Raising a lower bound with cutting planes, one fixed square at a time: two empty orbitals and three lone pairs of propynal with its C3–O bond stretched to 2.45 Å

Propynal (C₃H₂O, SMILES C#CC=O, with its heavy atoms numbered from the left), with its C3–O bond stretched from 1.20 to 2.45 Å. It lies in the xy plane. We keep 6 electrons in 5 localized RHF/cc-pVDZ orbitals, and freeze the other 22. Filled in the mean field: 1 = sp(C3), 2 = p(O), 3 = pz(O). Empty: 4 = pz(C3), 5 = p′(O).

Let a_p and b_p remove an up and a down electron from orbital p, and E_pq = a_p†a_q + b_p†b_q. Then H = Σ h_pq E_pq + ½ Σ (pq|rs) (E_pq E_rs − δ_qr E_ps) is defined by these rounded integrals, with h_pq = h_qp and (pq|rs) = (qp|rs) = (rs|pq). Any others are set to zero. That can drop small repulsion integrals. With that and the rounding, this H is only a model of the active space. Energies are in millihartree.
h11 = −2168, h22 = −3223, h33 = −3222, h44 = −1632, h55 = −3177, h12 = −1, h15 = −306, h34 = 61
(11|11) = 594, (11|22) = 274, (11|33) = 274, (11|44) = 506, (11|55) = 318, (22|22) = 793, (22|33) = 714, (22|44) = 203, (22|55) = 696, (33|33) = 792, (33|44) = 204, (33|55) = 695, (44|44) = 579, (44|55) = 238, (55|55) = 755
(12|12) = 2, (13|13) = 3, (14|14) = 62, (15|15) = 50, (23|23) = 39, (25|25) = 38, (34|34) = 2, (35|35) = 38, (45|45) = 4
(11|15) = −79, (11|34) = 8, (22|15) = 101, (22|34) = −24, (33|15) = 101, (33|34) = −28, (44|15) = −82, (44|34) = 11, (55|15) = 102, (55|34) = −22
(12|25) = 9, (13|14) = 4, (13|35) = 9, (14|45) = −16, (15|34) = −7, (23|24) = −2, (35|45) = −2

E₀ is the lowest energy of this finite-basis H for 6 electrons with total spin 0. ⟨H⟩ is linear in the moments γ_pq = ⟨E_pq⟩ and Γ(pq|rs) = ⟨E_pq E_rs⟩ − δ_qr γ_ps, the spin-free one- and two-electron reduced density matrices (RDMs). As H is real, we can take the state to be real, with γ_pq = γ_qp and Γ(pq|rs) = Γ(rs|pq) = Γ(qp|sr). Minimizing ⟨H⟩ over all values of the moments that meet a chosen set of necessary conditions is a semidefinite program, and gives a lower bound (the variational 2-RDM method, or bootstrap).

Our operators are the excitations E_pq, the triplet excitations M_pq = √6 b_p†a_q, the singlet pairs S_pq = b_q a_p + b_p a_q, the triplet pairs T_pq = √6 a_q a_p, the hole pairs S† and T†, and c_p = √2 a_p and c†. The square roots only clear fractions. Averaging a state over all directions of its spin leaves γ and Γ unchanged, so we always do so, for trial states too. Then γ and Γ determine the averages of our operators' products, through ⟨a_p†a_q⟩ = γ_pq/2, ⟨a_p†b_r†b_s a_q⟩ = [2Γ(pq|rs) + Γ(ps|rq)]/6 and ⟨a_p†a_r†a_s a_q⟩ = [Γ(pq|rs) − Γ(ps|rq)]/6, and the same with a and b exchanged.

The N-representability conditions that we impose are:
- Sum rules, two for the number of electrons and one for the total spin: Σ γ_pp = 6, Σ_r Γ(pq|rr) = 5γ_pq and Σ_r Γ(pr|rq) = −γ_pq.
- The square O†O has ⟨O†O⟩ ≥ 0 for every real combination O of the operators in a chosen basis, so that their moment matrix ⟨A†B⟩ is positive semidefinite. It has a block for each type of operator, and the constant 1 counts as type E. Complete blocks give the P (S, T), Q (S†, T†) and G (E, M) conditions.

For a cubic operator O, the three-body terms cancel in the anticommutator {O†, O} = O†O + OO†, which we take as its square. So ⟨{O†, O}⟩ ≥ 0 is one more condition on the same moments (Erdahl). Cubic operators in the basis get blocks of their own, with entries ⟨{A†, B}⟩. The blocks Ec and Ma hold the products E_pq c_r (spin 1/2) and M_pq a_r (spin 3/2), and if complete they give the T2 condition. Sc and Ta hold S_pq c_r (spin 1/2) and T_pq a_r (spin 3/2), and give T1. Not all are independent, as S_pq c_r + S_qr c_p + S_rp c_q = 0.

This H is small enough to diagonalize, so we do that first. To make a trial state, we take the main kets of the exact lowest state, and optimize and round their amplitudes. This trial state, which we don't normalize, gives an upper bound. In its kets, pq creates the singlet pair a_p†b_q† + a_q†b_p†, and pp creates a_p†b_p†.
ψ = 100|11 22 33⟩ + 41|15 22 34⟩ − 29|11 33 55⟩ + 26|11 22 34⟩ − 25|11 22 55⟩ + 18|14 22 35⟩ − 11|22 33 44⟩ + 6|15 22 33⟩ − 5|22 33 55⟩ − 5|22 34 55⟩ + 4|22 44 55⟩ + 3|33 44 55⟩
Its energy is U ≈ −10126.412, and its correlation energy, counted from its first ket, is 39. The orbitals hold 1.69, 1.91, 1.57, 0.37 and 0.46 electrons. By the gap we mean U minus the lower bound, and by a gain or loss a rise or fall of the lower bound. We also use E₀ to judge our progress and decide when to stop.

We start with every linear and quadratic operator in the basis. The bound is then −10138.86.

Instead of enlarging the basis, we now add cutting planes: single conditions ⟨{O†, O}⟩ ≥ 0, in which O has up to 6 terms with fixed coefficients. The most violated cut on a few operators is the lowest eigenvector of their moment matrix at the minimizer. We also try 1 − θ times that matrix plus θ times the trial state's, which favours an O that nearly annihilates ψ. The eigenvectors are scaled and rounded to integers.

If the square averages to −v at the minimizer and to s in ψ, then moving the minimizer a fraction v/(v + s) of the way to ψ satisfies the cut. So its gain has the ceiling gap × v/(v + s). At each step we search the cubic operators for small sets that give a violated cut, and shortlist up to ten by cheap estimates that use ψ. We make their cuts for θ = 0, 0.5, 0.8 and 0.95, and discard any that the minimizer satisfies. We try the rest by solving again, and keep the best. Those that we show or work through are picked afterwards: the winner, and a random sample that favours cuts from the same set. Choices are made before rounding, and ties or very near ties are broken arbitrarily. Gains, losses and computed bounds follow from the rounded gaps, so a very small gain or loss shows as zero. Moments, matrix entries, weights and other diagnostics are each rounded from unrounded values, so they can disagree in the last digits, or show as zero when small. Numbers are computed in floating point unless they are called proved. Proved bounds are rounded outwards, and the windows between them come from the printed numbers, as do percentages. By the minimizer we mean the optimal moments, taken near their analytic centre if they aren't unique.

Steps 1 to 8, showing only what we keep:
step | gap | θ | O | ⟨{O†, O}⟩ | in ψ | ceiling | gain
1 | 12.45 | 0.5 | 6 S44c1 − 2 S45c3 + S44c5 | −12 | 2.4 | 10.4 | 1.74
2 | 10.71 | 0 | 4 M31a5 + 2 M33a4 − M51a3 | −3.2 | 2.6 | 5.9 | 0.79
3 | 9.92 | 0.5 | 4 S11c4 + 4 S14c5 − S11c3 + S15c3 | −6.0 | 0.75 | 8.8 | 0.80
4 | 9.12 | 0 | 7 S11c4 − 2 S15c4 − S11c3 + S55c4 | −4.6 | 4.5 | 4.6 | 0.61
5 | 8.51 | 0.5 | 5 S55c1 − 4 S44c1 + S22c1 + S33c1 − S34c1 | −10 | 5.8 | 5.4 | 0.47
6 | 8.04 | 0 | 3 M21a5 + M32a4 − M51a2 | −1.2 | 1.0 | 4.4 | 0.22
7 | 7.82 | 0 | 3 S14c5 + S11c4 | −0.61 | 0.16 | 6.2 | 0.17
8 | 7.65 | 0 | 8 S44c1 + 5 S14c3 + 3 S34c5 + 2 S44c5 | −7.0 | 2.7 | 5.5 | 0.34

The dual solution is a certificate: it writes ⟨H⟩ as the bound plus nonnegative terms, such as weighted squares. A term's slack is its value in ψ, so the slacks add up to the gap and show where the bound, or ψ, falls short. In a tight certificate, an operator's square can therefore have a large weight only if the operator nearly annihilates ψ. A certificate's split into squares isn't unique, so squares that we quote in different places can come from different splits.

Step 9. The gap is 7.31. We try 20 cuts, and show 5.
Slack in each block or other part of the certificate, leaving out any that rounds to zero: E 2.6, S 0.8, S† 0.6, T† 0.1, cuts 3.2.
The minimizer has Γ(33|55) = 0.55 (0.48 in ψ) and Γ(44|55) = 0.33 (0.29 in ψ). For A = M53a4, B = M34a5 and C = M44a5,
⟨{A†, A}⟩ = 3γ55 + Γ(33|44) − 2Γ(33|55) − Γ(34|43) − Γ(35|53) − 2Γ(44|55) − Γ(45|54) = 0.162
⟨{A†, B}⟩ = 3Γ(35|35) = −0.92, ⟨{B†, B}⟩ = 3γ33 − 2Γ(33|44) − 2Γ(33|55) − Γ(34|43) − Γ(35|53) + Γ(44|55) − Γ(45|54) = 3.40
⟨{A†, C}⟩ = 3Γ(35|45) = −0.133, ⟨{B†, C}⟩ = 3γ34 − 3Γ(34|44) − 2Γ(34|55) − Γ(35|54) = 0.85, ⟨{C†, C}⟩ = 3γ44 − 3Γ(44|44) − Γ(44|55) − 2Γ(45|54) = 0.63
In ψ, these entries are 0.246; −0.84, 3.32; −0.23, 0.91, 0.58.
θ | O | ⟨{O†, O}⟩ | in ψ | ceiling | gain
0 | 6A + 2B − C | −3.8 | 1.7 | 5.1 | 0.15
0.5 | 7A + 2B − C | −5.1 | 2.0 | 5.3 | 0.19
0.8 | 4A + B | −1.4 | 0.54 | 5.3 | 0.16
0.95 | 28 M51a4 + 9 M43a4 − 6 M51a3 + 3 M11a4 | −21 | 0.1 | 7.3 | 0.03
0 | 8 S44c1 − 4 S45c3 − S33c1 + S44c5 | −4.0 | 2.6 | 4.4 | 0.13
We keep the square of 7 M53a4 + 2 M34a5 − M44a5. To see why M53a4 and M34a5 go together, note that (M53a4)†|11 22 55⟩ = (M34a5)†|11 22 33⟩. These kets have amplitudes −25 and 100 in ψ, so they cancel in the adjoint of M53a4 + 0.25 M34a5. Its square averages to 0.034 in ψ, against 0.25 for M53a4 alone.

Step 10. The gap is 7.12. We try 25 cuts, and show 3.
Terms with most slack, taking at most one from each block: the square of E44 + E11 − 0.48 E15 − 1.92 + … with weight 262 has 2.5; the square of S11c4 − 0.29 S15c4 − 0.14 S11c3 + 0.14 S55c4 with weight 10 has 0.9.
The minimizer has Γ(33|55) = 0.53 (0.48 in ψ) and Γ(11|33) = 2.86 (2.82 in ψ). For A = M31a5 and B = M51a3,
⟨{A†, A}⟩ = 3γ33 − 2Γ(11|33) + Γ(11|55) − Γ(13|31) − Γ(15|51) − 2Γ(33|55) − Γ(35|53) = 0.147
⟨{A†, B}⟩ = −3Γ(35|35) = 0.829, ⟨{B†, B}⟩ = 3γ55 + Γ(11|33) − 2Γ(11|55) − Γ(13|31) − Γ(15|51) − 2Γ(33|55) − Γ(35|53) = 3.62
In ψ, these entries are 0.246; 0.84, 3.54.
θ | O | ⟨{O†, O}⟩ | in ψ | ceiling | gain
0 | 4A − B | −0.66 | 0.76 | 3.3 | 0.08
0.95 | 8 M31a4 + 4 M31a3 − 4 M51a5 + M13a4 + M41a3 | −6.5 | 0.62 | 6.5 | 0.03
0 | 10 S44c1 − 5 S55c1 − 4 S45c3 − 2 S33c1 − S22c1 + S44c5 | −10 | 12 | 3.2 | 0.23
We keep the square of 10 S44c1 − 5 S55c1 − 4 S45c3 − 2 S33c1 − S22c1 + S44c5. Note that S55c1|11 22 55⟩ = S33c1|11 22 33⟩. These kets have amplitudes −25 and 100 in ψ, so they cancel in S55c1 + 0.25 S33c1. Its square averages to 0.44 in ψ, against 0.70 for S55c1 alone.

Step 11. The gap is 6.89. We try 18 cuts, and show 6.
The minimizer has Γ(33|55) = 0.60 (0.48 in ψ) and Γ(15|51) = 0.09 (0.01 in ψ; coefficient 50 in ⟨H⟩). For A = M31a5 and B = M51a3,
⟨{A†, A}⟩ = 3γ33 − 2Γ(11|33) + Γ(11|55) − Γ(13|31) − Γ(15|51) − 2Γ(33|55) − Γ(35|53) = 0.069
⟨{A†, B}⟩ = −3Γ(35|35) = 0.642, ⟨{B†, B}⟩ = 3γ55 + Γ(11|33) − 2Γ(11|55) − Γ(13|31) − Γ(15|51) − 2Γ(33|55) − Γ(35|53) = 3.40
In ψ, these entries are 0.246; 0.84, 3.54.
θ | O | ⟨{O†, O}⟩ | in ψ | ceiling | gain
0 | 5A − B | −1.3 | 1.3 | 3.4 | 0.10
0.8 | 4A − B | −0.63 | 0.76 | 3.1 | 0.05
0 | 4 M31a5 + 3 M51a4 + M11a4 − M51a3 | −4.1 | 0.80 | 5.8 | 0.04
0.5 | 6 M31a5 + 3 M51a4 − 2 M51a3 | −4.9 | 3.1 | 4.2 | 0.03
0.5 | 6 S11c4 − 3 S15c4 − 3 S44c3 − S11c3 − S13c5 | −3.5 | 0.45 | 6.1 | 0.07
0 | 6 S11c4 + 3 S45c1 − 2 S33c4 − 2 S44c3 − S11c3 − S55c3 | −3.6 | 1.8 | 4.6 | 0.17
We keep the square of 6 S11c4 + 3 S45c1 − 2 S33c4 − 2 S44c3 − S11c3 − S55c3. Note that S11c4|11 22 34⟩ = S11c3|11 22 33⟩. These kets have amplitudes 26 and 100 in ψ, so they cancel in S11c4 − 0.26 S11c3. Its square averages to 0.069 in ψ, against 0.32 for S11c4 alone.

Step 12. The gap is 6.72. We try 15 cuts, and show 5.
The minimizer has Γ(33|55) = 0.66 (0.48 in ψ). For A = M31a5 and B = M51a3,
⟨{A†, A}⟩ = 3γ33 − 2Γ(11|33) + Γ(11|55) − Γ(13|31) − Γ(15|51) − 2Γ(33|55) − Γ(35|53) = 0.0628
⟨{A†, B}⟩ = −3Γ(35|35) = 0.6234, ⟨{B†, B}⟩ = 3γ55 + Γ(11|33) − 2Γ(11|55) − Γ(13|31) − Γ(15|51) − 2Γ(33|55) − Γ(35|53) = 3.235
In ψ, these entries are 0.246; 0.84, 3.54.
θ | O | ⟨{O†, O}⟩ | in ψ | ceiling | gain
0 | 5A − B | −1.4 | 1.3 | 3.5 | 0.08
0.8 | 4A − B | −0.75 | 0.76 | 3.3 | 0.05
0.95 | 5 M11a5 − 5 M22a5 − 4 M44a5 − 2 M21a2 + M34a5 | −4.5 | 0.10 | 6.6 | 0.03
0 | 7 M31a5 + 3 M51a4 − 2 M51a3 + M14a5 | −4.5 | 4.5 | 3.4 | 0.07
0.95 | 40 S14c5 + 5 S33c4 − 4 S45c1 − 2 S11c4 + S11c3 | −9.0 | 2.8 | 5.1 | 0.01
We keep the square of 5 M31a5 − M51a3. Note that M31a5|11 22 55⟩ = −M51a3|11 22 33⟩. These kets have amplitudes −25 and 100 in ψ, so they cancel in M31a5 − 0.25 M51a3. Its square averages to 0.047 in ψ, against 0.25 for M31a5 alone.

Step 13. The gap is 6.64. We try 19 cuts, and show 7.
The minimizer has Γ(12|25) = −0.33 (−0.21 in ψ; coefficient 18 in ⟨H⟩) and γ11 = 1.65 (1.69 in ψ). For A = M11a5, B = M21a2, C = M44a5 and D = M34a5,
⟨{A†, A}⟩ = 3γ11 − 3Γ(11|11) − Γ(11|55) − 2Γ(15|51) = 0.127
⟨{A†, B}⟩ = −2Γ(12|25) − Γ(15|22) = 0.149, ⟨{B†, B}⟩ = 3γ22 − Γ(11|22) − 2Γ(12|21) − 3Γ(22|22) = 0.19
⟨{A†, C}⟩ = −Γ(11|44) − 2Γ(14|41) = 0.268, ⟨{B†, C}⟩ = 0, ⟨{C†, C}⟩ = 3γ44 − 3Γ(44|44) − Γ(44|55) − 2Γ(45|54) = 0.715
⟨{A†, D}⟩ = −Γ(11|34) − 2Γ(13|41) = −0.008, ⟨{B†, D}⟩ = 0, ⟨{C†, D}⟩ = 3γ34 − 3Γ(34|44) − 2Γ(34|55) − Γ(35|54) = 0.877, ⟨{D†, D}⟩ = 3γ33 − 2Γ(33|44) − 2Γ(33|55) − Γ(34|43) − Γ(35|53) + Γ(44|55) − Γ(45|54) = 3.25
In ψ, these entries are 0.2139; 0, 0; 0.2733, 0, 0.5806; 0.0356, 0, 0.9103, 3.318.
θ | O | ⟨{O†, O}⟩ | in ψ | ceiling | gain
0 | 6A − 3B − 3C + D | −4.4 | 1.4 | 5.0 | 0.12
0.5 | 6A − 4C − 3B + D | −4.4 | 0.33 | 6.2 | 0.13
0.8 | 6A − 4B − 4C + D | −4.8 | 0.33 | 6.2 | 0.14
0.95 | 5A − 4B − 4C + D | −2.9 | 0.10 | 6.4 | 0.10
0.5 | 3 M51a4 − 2 M22a4 − M11a3 + M31a5 − M51a3 | −1.6 | 0.19 | 5.9 | 0.06
0.8 | 7 M51a4 − 5 M22a4 − 2 M11a3 − 2 M51a3 | −7.1 | 0.26 | 6.4 | 0.07
0 | 3 M11a5 − 2 M21a2 − M44a5 | −0.78 | 0.87 | 3.1 | 0.06
We keep the square of 6 M11a5 − 4 M21a2 − 4 M44a5 + M34a5. Note that M11a5|14 22 35⟩ = M44a5|15 22 34⟩. These kets have amplitudes 18 and 41 in ψ, so they cancel in M11a5 − 0.44 M44a5. Its square averages to 0.086 in ψ, against 0.21 for M11a5 alone.

Step 14. The gap is 6.50. We try 22 cuts, and show 6.
The minimizer has Γ(33|55) = 0.61 (0.48 in ψ). For A = M31a5, B = M43a4 and C = M51a3,
⟨{A†, A}⟩ = 3γ33 − 2Γ(11|33) + Γ(11|55) − Γ(13|31) − Γ(15|51) − 2Γ(33|55) − Γ(35|53) = 0.1708
⟨{A†, B}⟩ = 0, ⟨{B†, B}⟩ = 3γ44 − Γ(33|44) − 2Γ(34|43) − 3Γ(44|44) = 0.20
⟨{A†, C}⟩ = −3Γ(35|35) = 0.7805, ⟨{B†, C}⟩ = 2Γ(14|45) + Γ(15|44) = 0.179, ⟨{C†, C}⟩ = 3γ55 + Γ(11|33) − 2Γ(11|55) − Γ(13|31) − Γ(15|51) − 2Γ(33|55) − Γ(35|53) = 3.535
In ψ, these entries are 0.246; 0, 0.21; 0.840, 0.184, 3.54.
θ | O | ⟨{O†, O}⟩ | in ψ | ceiling | gain
0 | 9A + 2B − 2C | −0.76 | 3.2 | 1.25 | 0.03
0.5 | 4A + B − C | −0.13 | 0.60 | 1.16 | 0.01
0 | 10 M31a5 + 6 M13a5 + 6 M51a4 + 4 M43a4 − 3 M51a3 + 2 M14a5 | −10 | 5.4 | 4.2 | 0.03
0.8 | 19 M13a5 + 12 M31a5 + 12 M51a4 − 5 M51a3 − 5 M53a5 + 4 M14a5 | −16 | 3.1 | 5.4 | 0.01
0 | 8 S11c4 + 3 S45c1 − 2 S33c4 − S11c3 − S13c5 | −3.3 | 3.1 | 3.4 | 0.19
0.95 | 17 S11c4 + 4 S45c1 − 3 S11c3 − 2 S13c5 | −0.76 | 5.9 | 0.74 | 0.00
We keep the square of 8 S11c4 + 3 S45c1 − 2 S33c4 − S11c3 − S13c5.

Step 15. The gap is 6.31. We try 19 cuts, and show 7.
The minimizer has Γ(33|55) = 0.65 (0.48 in ψ) and Γ(35|45) = −0.01 (−0.08 in ψ; coefficient −4 in ⟨H⟩). For A = M31a5, B = M51a4, C = M51a3 and D = M14a5,
⟨{A†, A}⟩ = 3γ33 − 2Γ(11|33) + Γ(11|55) − Γ(13|31) − Γ(15|51) − 2Γ(33|55) − Γ(35|53) = 0.21
⟨{A†, B}⟩ = −3Γ(35|45) = 0.044, ⟨{B†, B}⟩ = 3γ55 + Γ(11|44) − 2Γ(11|55) − Γ(14|41) − Γ(15|51) − 2Γ(44|55) − Γ(45|54) = 0.26
⟨{A†, C}⟩ = −3Γ(35|35) = 0.89, ⟨{B†, C}⟩ = Γ(11|34) − Γ(13|41) − 2Γ(34|55) − Γ(35|54) = 0.744, ⟨{C†, C}⟩ = 3γ55 + Γ(11|33) − 2Γ(11|55) − Γ(13|31) − Γ(15|51) − 2Γ(33|55) − Γ(35|53) = 3.66
⟨{A†, D}⟩ = −3Γ(13|14) = −0.11, ⟨{B†, D}⟩ = 3Γ(15|15) = −0.50, ⟨{C†, D}⟩ = 0, ⟨{D†, D}⟩ = 3γ11 − 2Γ(11|44) − 2Γ(11|55) − Γ(14|41) − Γ(15|51) + Γ(44|55) − Γ(45|54) = 3.53
In ψ, these entries are 0.246; 0.2327, 0.24; 0.84, 0.8565, 3.537; −0.136, −0.25, 0, 3.54.
θ | O | ⟨{O†, O}⟩ | in ψ | ceiling | gain
0 | 5A + 4B − 2C + D | −5.5 | 3.1 | 4.0 | 0.06
0.5 | 7A + 6B − 3C + D | −12 | 4.6 | 4.6 | 0.07
0.8 | 7B + 5A − 3C + D | −8.5 | 3.5 | 4.5 | 0.05
0.5 | 8 M21a5 + 4 M32a4 + 3 M21a2 − 3 M51a2 − 2 M11a2 + M22a5 | −4.0 | 3.7 | 3.3 | 0.01
0 | 8 M21a5 + 3 M32a4 − 3 M51a2 − 2 M11a2 | −2.4 | 4.5 | 2.19 | 0.05
0.8 | 9 M11a5 − 7 M44a5 + 5 M53a4 + 3 M34a5 | −4.4 | 2.1 | 4.3 | 0.02
0.5 | 5 M31a5 + 3 M51a4 − 2 M51a3 | −3.2 | 2.4 | 3.6 | 0.04
We keep the square of 7 M31a5 + 6 M51a4 − 3 M51a3 + M14a5.

Step 16. The gap is 6.24. We try 21 cuts, and show 5.
The minimizer has γ55 = 0.51 (0.46 in ψ) and Γ(11|15) = 0.31 (0.25 in ψ; coefficient −158 in ⟨H⟩). For A = S14c5 and B = S11c4,
⟨{A†, A}⟩ = 4 − 2γ11 − 2γ44 − 2γ55 + 2Γ(11|44) + Γ(11|55) + 2Γ(14|41) + Γ(44|55) = 0.0197
⟨{A†, B}⟩ = 2γ15 − 2Γ(11|15) + 2Γ(14|45) = −0.0858, ⟨{B†, B}⟩ = 8 − 8γ11 − 4γ44 + 4Γ(11|11) + 4Γ(11|44) = 0.3375
In ψ, these entries are 0.0095; −0.0407, 0.319.
θ | O | ⟨{O†, O}⟩ | in ψ | ceiling | gain
0 | 4A + B | −0.034 | 0.15 | 1.15 | 0.01
0.5 | 5A + B | −0.028 | 0.15 | 0.98 | 0.00
0.5 | 16 S14c5 + 6 S11c4 − S11c3 | −1.8 | 0.94 | 4.1 | 0.02
0 | 7 S11c4 + 7 S14c5 − 4 S44c3 − 3 S15c4 − 2 S24c1 − S11c3 | −4.8 | 2.3 | 4.2 | 0.02
0 | 13 S44c1 − 6 S55c1 + 3 S34c5 − 2 S33c1 + 2 S44c5 − S22c1 | −6.1 | 12 | 2.10 | 0.08
We keep the square of 13 S44c1 − 6 S55c1 + 3 S34c5 − 2 S33c1 + 2 S44c5 − S22c1.

Step 17. The gap is 6.16. We try 20 cuts, and show 8.
The minimizer has γ55 = 0.51 (0.46 in ψ) and Γ(11|15) = 0.30 (0.25 in ψ; coefficient −158 in ⟨H⟩). For A = S14c5, B = S11c4 and C = S11c3,
⟨{A†, A}⟩ = 4 − 2γ11 − 2γ44 − 2γ55 + 2Γ(11|44) + Γ(11|55) + 2Γ(14|41) + Γ(44|55) = 0.0207
⟨{A†, B}⟩ = 2γ15 − 2Γ(11|15) + 2Γ(14|45) = −0.0857, ⟨{B†, B}⟩ = 8 − 8γ11 − 4γ44 + 4Γ(11|11) + 4Γ(11|44) = 0.327
⟨{A†, C}⟩ = 2Γ(14|35) = −0.109, ⟨{B†, C}⟩ = −4γ34 + 4Γ(11|34) = 0.98, ⟨{C†, C}⟩ = 8 − 8γ11 − 4γ33 + 4Γ(11|11) + 4Γ(11|33) = 5.20
In ψ, these entries are 0.0095; −0.0407, 0.319; −0.108, 1.142, 5.09.
θ | O | ⟨{O†, O}⟩ | in ψ | ceiling | gain
0 | 16A + 7B − C | −2.9 | 1.5 | 4.1 | 0.04
0.5 | 15A + 6B − C | −2.3 | 0.92 | 4.4 | 0.03
0.8 | 17A + 6B − C | −2.6 | 1.0 | 4.4 | 0.03
0.95 | 19A + 6B − C | −2.7 | 1.1 | 4.4 | 0.02
0.95 | 24 M31a4 + 10 M53a4 + 7 M13a4 − 4 M31a3 | −4.4 | 1.0 | 5.0 | 0.00
0.5 | 6 S11c4 + 6 S14c5 − 4 S44c3 + 3 S45c1 − S11c3 + S15c3 | −4.4 | 0.81 | 5.2 | 0.08
0.8 | 8 S11c4 + 7 S14c5 − 6 S44c3 − 5 S15c4 − S11c3 | −8.3 | 0.40 | 5.9 | 0.04
0 | 6 S44c1 + 5 S14c3 − 3 S45c3 + S44c5 | −2.2 | 1.2 | 4.0 | 0.08
We keep the square of 6 S11c4 + 6 S14c5 − 4 S44c3 + 3 S45c1 − S11c3 + S15c3.

Step 18. The gap is 6.08. We try 23 cuts, and show 8.
The minimizer has γ55 = 0.51 (0.46 in ψ) and Γ(11|15) = 0.31 (0.25 in ψ; coefficient −158 in ⟨H⟩). For A = S14c5, B = S11c4 and C = S11c3,
⟨{A†, A}⟩ = 4 − 2γ11 − 2γ44 − 2γ55 + 2Γ(11|44) + Γ(11|55) + 2Γ(14|41) + Γ(44|55) = 0.0242
⟨{A†, B}⟩ = 2γ15 − 2Γ(11|15) + 2Γ(14|45) = −0.0931, ⟨{B†, B}⟩ = 8 − 8γ11 − 4γ44 + 4Γ(11|11) + 4Γ(11|44) = 0.341
⟨{A†, C}⟩ = 2Γ(14|35) = −0.167, ⟨{B†, C}⟩ = −4γ34 + 4Γ(11|34) = 1.03, ⟨{C†, C}⟩ = 8 − 8γ11 − 4γ33 + 4Γ(11|11) + 4Γ(11|33) = 4.91
In ψ, these entries are 0.0095; −0.0407, 0.319; −0.108, 1.142, 5.09.
θ | O | ⟨{O†, O}⟩ | in ψ | ceiling | gain
0 | 15A + 7B − C | −1.9 | 1.6 | 3.3 | 0.01
0.5 | 15A + 6B − C | −1.5 | 0.92 | 3.8 | 0.01
0.8 | 17A + 6B − C | −1.5 | 1.0 | 3.6 | 0.00
0.95 | 19A + 6B − C | −1.3 | 1.1 | 3.3 | 0.00
0.5 | 5 M31a4 + 4 M53a4 + 2 M13a4 + M41a4 | −3.1 | 0.43 | 5.3 | 0.02
0 | 20 S11c4 − 7 S15c4 − 5 S44c3 − 3 S11c3 + 2 S55c4 | −10 | 14 | 2.53 | 0.04
0.5 | 7 S14c3 + 7 S44c1 + 2 S34c5 − S13c4 + S44c5 | −2.4 | 0.28 | 5.4 | 0.04
0.5 | 16 S44c1 + 13 S14c3 + 5 S34c5 + 3 S44c5 | −8.3 | 2.2 | 4.8 | 0.06
We keep the square of 16 S44c1 + 13 S14c3 + 5 S34c5 + 3 S44c5.

With 18 cuts, the bound is −10132.43 and the gap is 6.02. We stop here, because our limited search finds no candidate that gains much, though a wider one might. These are the cuts' weights in the final certificate, and what each is now worth:
step | gain when added | weight now | loss if removed now
1 | 1.74 | 0 | 0.00
2 | 0.79 | 0 | 0.00
3 | 0.80 | 0.008 | 0.00
4 | 0.61 | 0 | 0.00
5 | 0.47 | 0 | 0.00
6 | 0.22 | 0.40 | 0.52
7 | 0.17 | 2.1 | 1.29
8 | 0.34 | 0.002 | 0.00
9 | 0.19 | 0 | 0.00
10 | 0.23 | 0 | 0.00
11 | 0.17 | 0 | 0.00
12 | 0.08 | 0.23 | 0.23
13 | 0.14 | 0.047 | 0.13
14 | 0.19 | 0.22 | 0.47
15 | 0.07 | 0.010 | 0.09
16 | 0.08 | 0.034 | 0.20
17 | 0.08 | 0.039 | 0.12
18 | 0.06 | 0.015 | 0.06
Putting the cuts' terms into the basis instead (33 more operators), so that the solver can choose the coefficients, leaves a gap of 5.48.

Completing every cubic block would leave a gap of 1.865.

The sum-of-squares certificate for the conditions that we chose, rounded to rational numbers and verified in exact arithmetic, proves E₀ ≥ −10132.43.

With the trial state, we have proved −10132.43 ≤ E₀ ≤ −10126.41, a window of 6.02, or 15% of ψ's correlation energy. Our earlier diagonalization gave E₀ ≈ −10126.66, so the lower bound is off by 5.77 and the upper by 0.25.